A one-dimensional cluster A₃B₃ with contact forces

The real line holds three bosons A of mass 2 and three bosons B of mass 1. H = Σpᵢ²/2mᵢ + Σgᵢⱼδ(xᵢ − xⱼ) over 15 pairs (ħ = 1), where g(AA) = −3, g(AB) = −1 and g(BB) = 0. Is A₃B₃ stable, and where is the bottom E of its spectrum?

Decimal bounds, including those on the margin of stability, are rounded outwards (lower ones down, upper ones up). Percentages come from the printed bounds.

A pair of reduced mass μ has the cusp exp(−κ|x|), with κ = −μg: κ(AA) = 3 × 1 = 3, κ(AB) = 1 × 2/3 = 2/3 and κ(BB) = 0 × 1/2 = 0. So A₂ is bound at −½ × 3 × 3 = −9/2 and AB is bound at −½ × 2/3 × 1 = −1/3.

Hall–Post: the internal kinetic energy is the sum of the pairs' relative ones with weights (mᵢ + mⱼ)/9, and each weight divides that pair's energy. That gives E ≥ −3 × (9/2)/(4/9) − 9 × (1/3)/(1/3) = −315/8 = −39.3750.

Barta: E is at least the least Hψ/ψ of any positive ψ. The product ψ of the 15 cusps cancels every δ, and decays in each gap at the rate a = Σκ of the pairs spanning it. With vᵢ = −∂ᵢ ln ψ/mᵢ, the ten orderings up to reflection have
ordering | a | v | Hψ/ψ = −Σ½mv² | probability, rounded to sum to 1
AAABBB | 8, 10, 6, 4, 2 | −4, −1, 2, 2, 2, 2 | −27 | 0.1272
AABABB | 8, 10, 28/3, 4, 2 | −4, −1, 2/3, 8/3, 2, 2 | −85/3 | 0.0818
AABBAB | 8, 10, 28/3, 26/3, 2 | −4, −1, 2/3, 2/3, 10/3, 2 | −275/9 | 0.0377
AABBBA | 8, 10, 28/3, 26/3, 8 | −4, −1, 2/3, 2/3, 2/3, 4 | −101/3 | 0.0094
ABAABB | 8, 26/3, 28/3, 4, 2 | −4, −2/3, −1/3, 8/3, 2, 2 | −247/9 | 0.0944
ABABAB | 8, 26/3, 28/3, 26/3, 2 | −4, −2/3, −1/3, 2/3, 10/3, 2 | −89/3 | 0.0435
ABABBA | 8, 26/3, 28/3, 26/3, 8 | −4, −2/3, −1/3, 2/3, 2/3, 4 | −295/9 | 0.0109
ABBAAB | 8, 26/3, 28/3, 26/3, 2 | −4, −2/3, −2/3, 1/3, 10/3, 2 | −89/3 | 0.0435
BAAABB | 2, 26/3, 28/3, 4, 2 | −2, −10/3, −1/3, 8/3, 2, 2 | −73/3 | 0.3774
BAABAB | 2, 26/3, 28/3, 26/3, 2 | −2, −10/3, −1/3, 2/3, 10/3, 2 | −239/9 | 0.1742
The least value, in AABBBA, proves E ≥ −101/3 ≥ −33.6667. The probabilities go as 1/Πa, and averaging with their unrounded values gives E ≤ −247029/9301 ≤ −26.5594.

The v need not be a gradient. Squaring ∂ᵢ + mᵢvᵢ proves E ≥ −max Σ½mv² whenever the separation speeds of two neighbours, before and after their exchange, add up to at least −2g: 6 for AA, 2 for AB and 0 for BB. The optimum rounds to this, with v reversed and negated in mirror images.
ordering | v | Σ½mv²
AAABBB | −3.99, −0.99, 2.01, 1.97, 1.97, 1.97 | 26.76165
AABABB | −3.9, −0.9, 0.45, 2.49, 2.1, 2.1 | 26.73135
AABBAB | −3.82, −0.82, 0.56, 0.56, 2.95, 2.22 | 26.7451
AABBBA | −3.72, −0.72, 0.69, 0.69, 0.69, 3.42 | 26.76735
ABAABB | −3.83, −1.06, −0.41, 2.59, 2.16, 2.16 | 26.7725
ABABAB | −3.73, −0.94, −0.32, 0.64, 3.07, 2.3 | 26.7318
ABABBA | −3.64, −0.83, −0.24, 0.76, 0.76, 3.53 | 26.69015
ABBAAB | −3.63, −0.88, −0.88, 0.16, 3.16, 2.35 | 26.72375
BAAABB | −2.56, −3.33, −0.33, 2.67, 2.27, 2.27 | 26.7564
BAABAB | −2.46, −3.25, −0.25, 0.75, 3.15, 2.4 | 26.73455
In BAAABB, for instance, BA has −0.77 + 2.77 = 2 with ABAABB, AA has 2 × 3 = 6, AB has −0.4 + 2.4 = 2 with BAABAB and BB has 2 × 0 = 0. Hence E ≥ −26.7725.

For an upper bound, let the rate in a gap depend freely on the two groups that it separates: a = 7.8 for A–A₂B₃, 2.3 for B–A₃B₂, 9.9 for A₂–AB₃, 8.8 for AB–A₂B₂, 4.4 for B₂–A₃B, 6.2 for A₃–B₃ and 9.5 for A₂B–AB₂.
ordering | probability, rounded to sum to 1 | v | Σ½mv² | contacts Σga
AAABBB | 0.1354 | −3.9, −1.05, 1.85, 1.8, 2.1, 2.3 | 26.21 | −23.4 − 29.7 − 6.2 = −59.3
AABABB | 0.0883 | −3.9, −1.05, 0.4, 2.55, 2.1, 2.3 | 27.75 | −23.4 − 9.9 − 9.5 − 4.4 = −47.2
AABBAB | 0.0442 | −3.9, −1.05, 0.4, 0.7, 3.25, 2.3 | 29.85 | −23.4 − 9.9 − 8.8 − 2.3 = −44.4
AABBBA | 0.0130 | −3.9, −1.05, 0.4, 0.7, 1, 3.9 | 32.35 | −23.4 − 9.9 − 7.8 = −41.1
ABAABB | 0.0994 | −3.9, −1, −0.35, 2.55, 2.1, 2.3 | 27.19 | −7.8 − 8.8 − 28.5 − 4.4 = −49.5
ABABAB | 0.0497 | −3.9, −1, −0.35, 0.7, 3.25, 2.3 | 29.29 | −7.8 − 8.8 − 9.5 − 8.8 − 2.3 = −37.2
ABABBA | 0.0147 | −3.9, −1, −0.35, 0.7, 1, 3.9 | 31.79 | −7.8 − 8.8 − 9.5 − 7.8 = −33.9
ABBAAB | 0.0497 | −3.9, −1, −0.7, 0.35, 3.25, 2.3 | 29.29 | −7.8 − 9.5 − 26.4 − 2.3 = −46
BAAABB | 0.3371 | −2.3, −3.25, −0.35, 2.55, 2.1, 2.3 | 24.68 | −2.3 − 26.4 − 28.5 − 4.4 = −61.6
BAABAB | 0.1685 | −2.3, −3.25, −0.35, 0.7, 3.25, 2.3 | 26.78 | −2.3 − 26.4 − 9.5 − 8.8 − 2.3 = −49.3
The unrounded entries give E ≤ −26.6685, and sums of 3, 8 and 24 such functions, which lack in–out correlation between identical particles, give −26.6737, −26.6832 and −26.6863 (0.69 s).

Against E ≤ −26.6863, relative gaps are 48% for Hall–Post, 26% for Barta and 0.23% for the unrounded v, whose bound is −26.7484 (30 ms). Uncertified, the optimum's multipliers (and the trial state) give probability 0.309 (0.333) to BAAABB, 0.161 (0.168) to BAABAB and 0.145 (0.136) to AAABBB, the trial state's three likeliest orderings, while ⟨δ⟩ is 4.20 (4.20) for AA, 1.74 (1.73) for AB and 1.07 (1.10) for BB.

The same bound on the fragments gives thresholds of at least −23.7970 for B + A₃B₂, at least −20.8793 for B₂ + A₃B, −18 for A₃ + B₃, at least −8.4633 for A + A₂B₃, at least −7.4496 for AB + A₂B₂, at least −6.4796 for A₂B + AB₂ and at least −5.5527 for A₂ + AB₃. So A₃B₃ is stable, by at least 2.8893, or about 11% of |E|.